Ising model on the trillium lattice, with J₁, J₂, W₁, W₂ and h

The infinite trillium lattice has sites (2,1,−1), (0,0,0), (−1,2,1), (1,−1,2), repeated with periods (4,0,0), (0,4,0) and (0,0,4), with metric R² = x² + y² + z². Each site has a spin σ = ±1, and H = Σ J σᵢσⱼ + Σ W σᵢσⱼσₖ − Σ h σᵢ, counting each pair once, with couplings labelled by symmetry class. W₁ acts on every image of the equilateral triangle (−2,1,−1), (0,0,0), (−1,2,1) (1 per site). W₂ acts on every image of the triangle (2,1,−1), (0,0,0), (−1,2,1) (6 per site).

class | R² | example | pairs per site
1 | 6 | (2,1,−1) to (0,0,0) | 3
2 | 14 | (0,0,0) to (3,2,1) | 6

Bound the ground-state energy per site, E₀, for (J₁, J₂, W₁, W₂, h) = (−12, 2, 4, −1, 3), (5, −1, 2, −1, 7) and (10, 8, 5, −2, 76).

With spatial averages M = ⟨σ⟩, C = ⟨σᵢσⱼ⟩ and T = ⟨σᵢσⱼσₖ⟩, the energy per site is E = 3J₁C₁ + 6J₂C₂ + W₁T₁ + 6W₂T₂ − hM. An inequality that holds in every state of a small cluster can be averaged over all the cluster's symmetry images. That makes it a linear constraint on these moments in any configuration, periodic or not. Below, a, b, c, … are the values on a cluster's sites, in order, and brackets give the classes of their pairs. Each step adds a constraint that the last optimum violates, and minimizes E again. The steps were picked from a wider search, with the final certificate known.

For (−12, 2, 4, −1, 3), E = −3M − 36C₁ + 12C₂ + 4T₁ − 6T₂. Term by term, E ≥ −61 at the moments (M, C₁, C₂, T₁, T₂) = (1, 1, −1, −1, 1).
On the pair a (0,0,0), b (3,2,1) [in class 2], L₁ = ⟨(1−a)(1−b)⟩ = 1 − 2M + C₂ ≥ 0. It was −2 at the last optimum; now linear programming gives E ≥ −58 at (0, 1, −1, −1, 1).
On the triangle a (2,1,−1), b (0,0,0), c (−1,2,1) [ab, bc in class 1; ac in 2], ⟨(a−b+c)²⟩ = 3 − 4C₁ + 2C₂ ≥ 1, as the sum is odd, so L₂ = 1 − 2C₁ + C₂ ≥ 0. It was −2; now E ≥ −37 at (1, 1, 1, −1, 1).
On (−2,1,−1), (0,0,0), (−1,2,1), add these lines, whose means follow the arrows:
  −(a + b + c) → −3M
  −(ab + ac + bc) → −3C₁
  3abc → 3T₁
Over 2³ states the least sum is −3, so L₃ = 1 − M − C₁ + T₁ ≥ 0. It was −2; now E ≥ −31 at (−1, 1, 1, −1, 1).
On (2,1,−1), (0,0,0), (−1,2,1) [ac in class 2; abc in T₂], ⟨(1−a)(1+b)(1+c) + (1+a)(1+b)(1−c)⟩ = 2 + 2M − 2C₂ − 2T₂, so L₄ = 1 + M − C₂ − T₂ ≥ 0. It was −2; now E ≥ −29 at (1, 1, 1, 1, 1).
The certificate is E + 29 = 13L₂ + 4L₃ + L₄ + 6(1 − C₁) + 5(1 − T₂), in which no term is negative. From above, a search of periodic cells suggests σ = +1 everywhere. Per cell 0 of 12 and 0 of 24 pairs are antiparallel, which matches the optimum, so E₀ = −29.
Relative to the ordering energy (a uniformly random configuration’s energy minus this one’s), 29, the gap went 110%, 100%, 28%, 6.9%, 0, and dropping one constraint reopens it to 90% (L₂), 28% (L₃) or 6.9% (L₄). For general couplings the multipliers are 6J₂ + W₁ − h on L₂, W₁ on L₃, W₁ − h on L₄, 2h − 3J₁ − 12J₂ − 3W₁ on (1 − C₁) and h − W₁ − 6W₂ on (1 − T₂). Varying W₁ alone, the proof holds for 3 ≤ W₁ ≤ 6.

For (5, −1, 2, −1, 7), E = −7M + 15C₁ − 6C₂ + 2T₁ − 6T₂. With L₁ to L₄, E ≥ −36 at (1, −1, 1, −1, 1).
On (2,1,−1), (0,0,0) [in class 1], L₅ = ⟨(1−a)(1−b)⟩ = 1 − 2M + C₁ ≥ 0. It was −2; now E ≥ −23 at (0, −1, 1, −1, 0).
On (−2,1,−1), (0,0,0), (−1,2,1) [all pairs in class 1], (a+b+c)² ≥ 1 gives L₆ = 1 + 3C₁ ≥ 0. It was −2; now E ≥ −52/3 at (1/3, −1/3, 1, −1, 1/3).
On (0,0,0), (3,2,1), (1,3,2) [bc in 1; ab, ac in 2], (b+c−a)² ≥ 1 gives L₇ = 1 + C₁ − 2C₂ ≥ 0. It was −4/3, but (1/3, −1/3, 1/3, −1, 1) still reaches −52/3.
On (2,1,−1), (0,0,0), (−1,2,1) [ab, bc in 1; ac in 2; abc in T₂], L₈ = ⟨(1−a)(1−b)(1−c)⟩ = 1 − 3M + 2C₁ + C₂ − T₂ ≥ 0. It was −4/3; now E ≥ −13 at (0, −1/3, 1/3, −1, 2/3).
On (−2,1,−1), (0,0,0), (−1,2,1) [all pairs in class 1; abc in T₁], L₉ = ⟨(1+a)(1+b)(1+c)⟩ = 1 + 3M + 3C₁ + T₁ ≥ 0. It was −1; now E ≥ −12 at (1/7, −1/7, 3/7, −1, 5/7).
On the tetrahedron a (0,0,0), b (3,2,1), c (1,3,2), d (2,1,3), add:
  2a − (b + c + d) → −M
  bc + bd + cd → 3C₁
  −2(ab + ac + ad) → −6C₂
  bcd → T₁
Over 2⁴ states the least sum is −3, so L₁₀ = 3 − M + 3C₁ − 6C₂ + T₁ ≥ 0. It was −8/7; now E ≥ −11 at (0, −1/3, 1/3, 0, 2/3).
On a (2,1,−1), b (0,0,0), c (4,0,0), d (3,−2,1), e (3,2,1), f (2,1,3), add:
  −(b + d + f) → −3M
  3(ac + ae + ce) + ab + cd + ef → 12C₁
  −(ad + be + cf) − 2(bd + bf + df) → −9C₂
  −3(abe + acd + cef) → −9T₂
Over 2⁶ states the least sum is −9, so L₁₁ = 3 − M + 4C₁ − 3C₂ − 3T₂ ≥ 0. It was −4/3; now E ≥ −68/7 at (1/7, −1/7, 5/21, −1, 11/21).
On a (2,1,−1), b (0,0,0), c (4,0,0), d (3,2,1), e (1,−1,2), f (2,1,3), add:
  −(b + e) → −2M
  ab + ac + ef → 3C₁
  bd + de − cf → C₂
  acd → T₁
  −(abd + cdf + def) − 2(abe + bef) → −7T₂
Over 2⁶ states the least sum is −4, so L₁₂ = 4 − 2M + 3C₁ + C₂ + T₁ − 7T₂ ≥ 0. It was −8/7; now E ≥ −77/8 at (1/8, −1/4, 1/4, −5/8, 3/8).
The certificate is E + 77/8 = (83/32)L₈ + (61/64)L₉ + (31/32)L₁₀ + (61/64)L₁₁ + (5/64)L₁₂. Take σ = −1 only at (0,0,0), (4,0,0), (−1,−2,1), (3,2,1), (1,−1,2), (1,3,2), (−2,1,3), with periods (4,4,4), (4,−4,4), (−4,4,4) (16-site cell). Per cell 30 of 48 and 36 of 96 pairs are antiparallel, which matches the optimum, so E₀ = −77/8.
Relative to the ordering energy, 77/8, the gap went 274%, 139%, 80%, 80%, 35%, 25%, 14%, 0.93%, 0, and dropping one constraint reopens it to 17% (L₈), 5.3% (L₉), 12% (L₁₀), 5.3% (L₁₁) or 0.93% (L₁₂). The simpler choice of σ = −1 only where 2x + 2y + z ≡ 0, 1, 2, 6, 10, 11 mod 12 (12-site cell) has moments (0, −1/3, 0, 0, 1/3), so the certificate's nonzero terms are L₁₀ = 2, L₁₁ = 2/3 and L₁₂ = 2/3, and it lies (31/32)·2 + (61/64)·(2/3) + (5/64)·(2/3) = 21/8 above the lower bound.

For (10, 8, 5, −2, 76), E = −76M + 30C₁ + 48C₂ + 5T₁ − 12T₂. With L₁ to L₁₂, E ≥ −53 at (0, 0, −1, −1, 0).
On (1,3,−2), (0,0,0), (3,2,1) [all pairs in class 2], (a+b+c)² ≥ 1 gives L₁₃ = 1 + 3C₂ ≥ 0. It was −2; now E ≥ −133/3 at (1/3, −1/3, −1/3, −1, −1).
On the tetrahedron a (0,0,0), b (3,2,1), c (1,3,2), d (2,1,3) [bc, bd, cd in 1; ab, ac, ad in 2], ⟨(a+b+c+d−1)²⟩ = 5 − 8M + 6C₁ + 6C₂ ≥ 1, so L₁₄ = 2 − 4M + 3C₁ + 3C₂ ≥ 0. It was −4/3; now E ≥ −355/9 at (1/3, 1/9, −1/3, −5/9, −1/9).
On a (1,3,−2), b (−2,1,−1), c (2,1,−1), d (0,0,0), e (4,0,0), f (0,4,0), g (−1,2,1), k (3,2,1), l (1,−1,2), m (1,3,2), o (2,1,3), add:
  −2(b + e) − 3(f + o) − 4(g + k) − 5(a + c + d + l) − 6m → −44M
  af + bd + ce + ck + dg + fm + gm + km + lo + mo → 10C₁
  4(ad + cl) + 3(ag + kl) + 2(ab + ak + cf + cg + cm + dk + dm + do + el + gl) + bf + eo + fk + go → 38C₂
  2(bm + em) − 2(ae + bl) → 0, in a further class 4, with R² = 22
  2(fgm + kmo) + bdg + cek → 6T₁
  bfg + eko − (afg + fkm + gmo + klo) → −2T₂
Over 2¹¹ states the least sum is −24, so L₁₅ = 12 − 22M + 5C₁ + 19C₂ + 3T₁ − T₂ ≥ 0. It was −8/3; now E ≥ −35 at (1/3, 1/9, −1/3, 1/3, −1/9).
On (4,0,0), (−1,−2,1), (1,3,2) [ac in 4; ab, bc in a further class 5, with R² = 30], (a−b+c)² ≥ 1 gives 1 + C₄ − 2C₅ ≥ 0. On the tetrahedron a (2,1,−1), b (0,0,0), c (3,−2,1), d (1,3,2) [ab in 1; ac, ad, bc, bd in 2; cd in 5], ⟨(a+b+c+d−1)²⟩ = 5 − 8M + 2C₁ + 8C₂ + 2C₅ ≥ 1, so 2 − 4M + C₁ + 4C₂ + C₅ ≥ 0. On a (1,−1,−2), b (1,3,−2), c (0,0,0), d (4,0,0), e (3,2,1) [ac, de in 1; ad, bc, be, ce in 2; ab, cd in a further class 3, with R² = 16; ae, bd in 4], ⟨(b+c+e−a−d)²⟩ = 5 − 4C₁ + 8C₂ − 4C₃ − 4C₄ ≥ 1, so 1 − C₁ + 2C₂ − C₃ − C₄ ≥ 0. On a (2,−3,−1), b (0,0,0), c (4,0,0), d (3,2,1), e (1,−1,2) [be, cd in 1; ab, ac, ae, bd, ce, de in 2; bc in 3; ad in 5], ⟨(a+b+c+d+e−2)²⟩ = 9 − 20M + 4C₁ + 12C₂ + 2C₃ + 2C₅ ≥ 1, so 4 − 10M + 2C₁ + 6C₂ + C₃ + C₅ ≥ 0. Adding these four cancels C₃, C₄ and C₅ and leaves 8 − 14M + 2C₁ + 12C₂ ≥ 0, or L₁₆ = 4 − 7M + C₁ + 6C₂ ≥ 0. It was −2/9; now E ≥ −453/13 at (5/13, 1/13, −3/13, 1/13, −3/13).
The certificate is E + 453/13 = (20/13)L₁ + (31/3)L₈ + (4/39)L₁₄ + (5/3)L₁₅ + (9/13)L₁₆. Take σ = −1 only where x ≡ 2 mod 4 (4-site cell). Per cell 6 of 12 and 12 of 24 pairs are antiparallel, and the moments are (1/2, 0, 0, −1/2, −1/2), so −453/13 ≤ E₀ ≤ −69/2. The gap, (9/13)·(1/2) = 9/26, comes from L₁₆ = 1/2. The search did not close it.
Relative to the ordering energy, 69/2, the gap went 54%, 29%, 14%, 1.4%, 1.0%, and dropping one constraint widens it to 2.0% (L₁), 27% (L₈), 1.2% (L₁₄), 12% (L₁₅) or 1.4% (L₁₆).

The searches whose results were kept took 2 s.